One electron in N₃H₃²³⁺, with neighbouring nuclei 1.2 bohr apart

Nuclei of charges 7, 7, 7, 1, 1 and 1 are fixed on one triangle and then the other of a right prism with all edges 1.2 bohr. In atomic units and in the continuum, an electron has h = −∇²/2 − Σ Zₖ/rₖ. Bound its lowest level E.

Final and intermediate bounds are rounded outwards (lower ones down, upper ones up), with their coefficients rounded in the safe direction and distances between nuclei down. Gaps come from the printed bounds.

1. The united atom. With kinetic shares 7/24, 7/24, 7/24, 1/24, 1/24, 1/24, h is an average of atoms of charge 24, so E ≥ −24²/2 = −288.

2. A ball around each nucleus. For any vector field F, −∇² ≥ div F − F². Take F outward, of size Z(1 − x²) with x = r/a, in disjoint balls of radius a, and zero outside. In a ball that leaves the potential −W, with W ≤ Z²(1 − x²)²/2 + 2Zx/a + Σ Zₖ/(dₖ − ax), summed over the other nuclei at distances dₖ. That sum is convex, so it lies below its chord. The resulting quartic is convex for x ≥ 0.6, and below that x² − x⁴/2 ≥ 0.82x². Outside the balls the attraction is harmonic, so it peaks on a surface, where it's below W. Hence E ≥ −max W.
Nuclei 1, 2 and 3, a = 0.6: the chord runs from 15/1.2 + 2/1.697 ≤ 13.68 to 15/0.6 + 2/1.097 ≤ 26.83, so
W ≤ 38.18 + 36.49x − 49x² + 49x⁴/2 ≤ max(38.18 + 36.49²/(4·40.18), 50.17) = 50.17.
Nuclei 4, 5 and 6, a = 0.6: the chord runs from 9/1.2 + 14/1.697 ≤ 15.75 to 9/0.6 + 14/1.097 ≤ 27.77, so
W ≤ 16.25 + 15.36x − x² + x⁴/2 ≤ max(16.25 + 0.6·15.36 − 0.36·0.82, 31.11) = 31.11.
So E ≥ −50.17.

3. A trial state. Put e^(−s) at nucleus 1, with s = 7r. Its kinetic energy is (1/2)·7², and its potential is 7·v(s), with v = 1/s − (1/s + 1)e^(−2s).
Charge 7 at the centre: v = 1.
Charge 15 at distance 1.2: s = 8.4 and v ≥ 0.11904.
Charge 2 at distance 1.2√2: s ≤ 11.880 and v ≥ 0.084175.
So E ≤ (1/2)·7² − 7·(7 + 15·0.11904 + 2·0.084175) ≤ −38.17.

Result: −50.17 ≤ E ≤ −38.17. Relative to the trial state's total binding, 38.17, the gaps are 655% (united atom) and 31.4% (balls). The nuclei repel by 171/1.2 + 42/(1.2√2) ≥ 167.24, so the total is at least 117.07, above the −49/2 of separated nuclei.

Second case. Nuclei of charges 7, 7, 7, 1, 1 and 1 are fixed on one triangle and then the other of a right prism with all edges 1.65 bohr.

1. The united atom. As in the last case.

2. A ball around each nucleus.
Nuclei 1, 2 and 3, a = 0.825: the chord runs from 15/1.65 + 2/2.333 ≤ 9.949 to 15/0.825 + 2/1.508 ≤ 19.51, so
W ≤ 34.449 + 26.54x − 49x² + 49x⁴/2 ≤ max(34.449 + 26.54²/(4·40.18), 36.489) ≤ 38.84.
Nuclei 4, 5 and 6, a = 0.825: the chord runs from 9/1.65 + 14/2.333 ≤ 11.46 to 9/0.825 + 14/1.508 ≤ 20.20, so
W ≤ 11.96 + 11.17x − x² + x⁴/2 ≤ max(11.96 + 0.6·11.17 − 0.36·0.82, 22.63) = 22.63.
So E ≥ −38.84.

3. A trial state. Put e^(−s) at nucleus 1, with s = 7r. Its kinetic energy is (1/2)·7², and its potential is 7·v(s), with v = 1/s − (1/s + 1)e^(−2s).
Charge 7 at the centre: v = 1.
Charge 15 at distance 1.65: s = 11.55 and v ≥ 0.086580.
Charge 2 at distance 1.65√2: s ≤ 16.335 and v ≥ 0.061218.
So E ≤ (1/2)·7² − 7·(7 + 15·0.086580 + 2·0.061218) ≤ −34.44.

Result: −38.84 ≤ E ≤ −34.44. Relative to the trial state's total binding, 34.44, the gaps are 736% (united atom) and 12.8% (balls). The nuclei repel by 171/1.65 + 42/(1.65√2) ≥ 121.63, so the total is at least 82.79, above the −49/2 of separated nuclei.

Third case. Nuclei of charges 7, 7, 7, 1, 1 and 1 are fixed on one triangle and then the other of a right prism with all edges 3 bohr.

1. The united atom. As in the last case.

2. A ball around each nucleus.
Nuclei 1, 2 and 3, a = 1.5: the chord runs from 15/3 + 2/4.242 ≤ 5.472 to 15/1.5 + 2/2.742 ≤ 10.73, so
W ≤ 29.972 + 14.60x − 49x² + 49x⁴/2 ≤ max(29.972 + 14.60²/(4·40.18), 20.072) ≤ 31.30.
Nuclei 4, 5 and 6, a = 1.5: the chord runs from 9/3 + 14/4.242 ≤ 6.301 to 9/1.5 + 14/2.742 ≤ 11.11, so
W ≤ 6.801 + 6.143x − x² + x⁴/2 ≤ max(6.801 + 0.6·6.143 − 0.36·0.82, 12.444) ≤ 12.45.
So E ≥ −31.3.

3. A trial state. Put e^(−s) at nucleus 1, with s = 7r. Its kinetic energy is (1/2)·7², and its potential is 7·v(s), with v = 1/s − (1/s + 1)e^(−2s).
Charge 7 at the centre: v = 1.
Charge 15 at distance 3: s = 21 and v ≥ 0.047619.
Charge 2 at distance 3√2: s ≤ 29.699 and v ≥ 0.033671.
So E ≤ (1/2)·7² − 7·(7 + 15·0.047619 + 2·0.033671) ≤ −29.97.

Result: −31.3 ≤ E ≤ −29.97. Relative to the trial state's total binding, 29.97, the gaps are 861% (united atom) and 4.4% (balls). The nuclei repel by 171/3 + 42/(3√2) ≥ 66.89, so the total is at least 35.59, above the −49/2 of separated nuclei.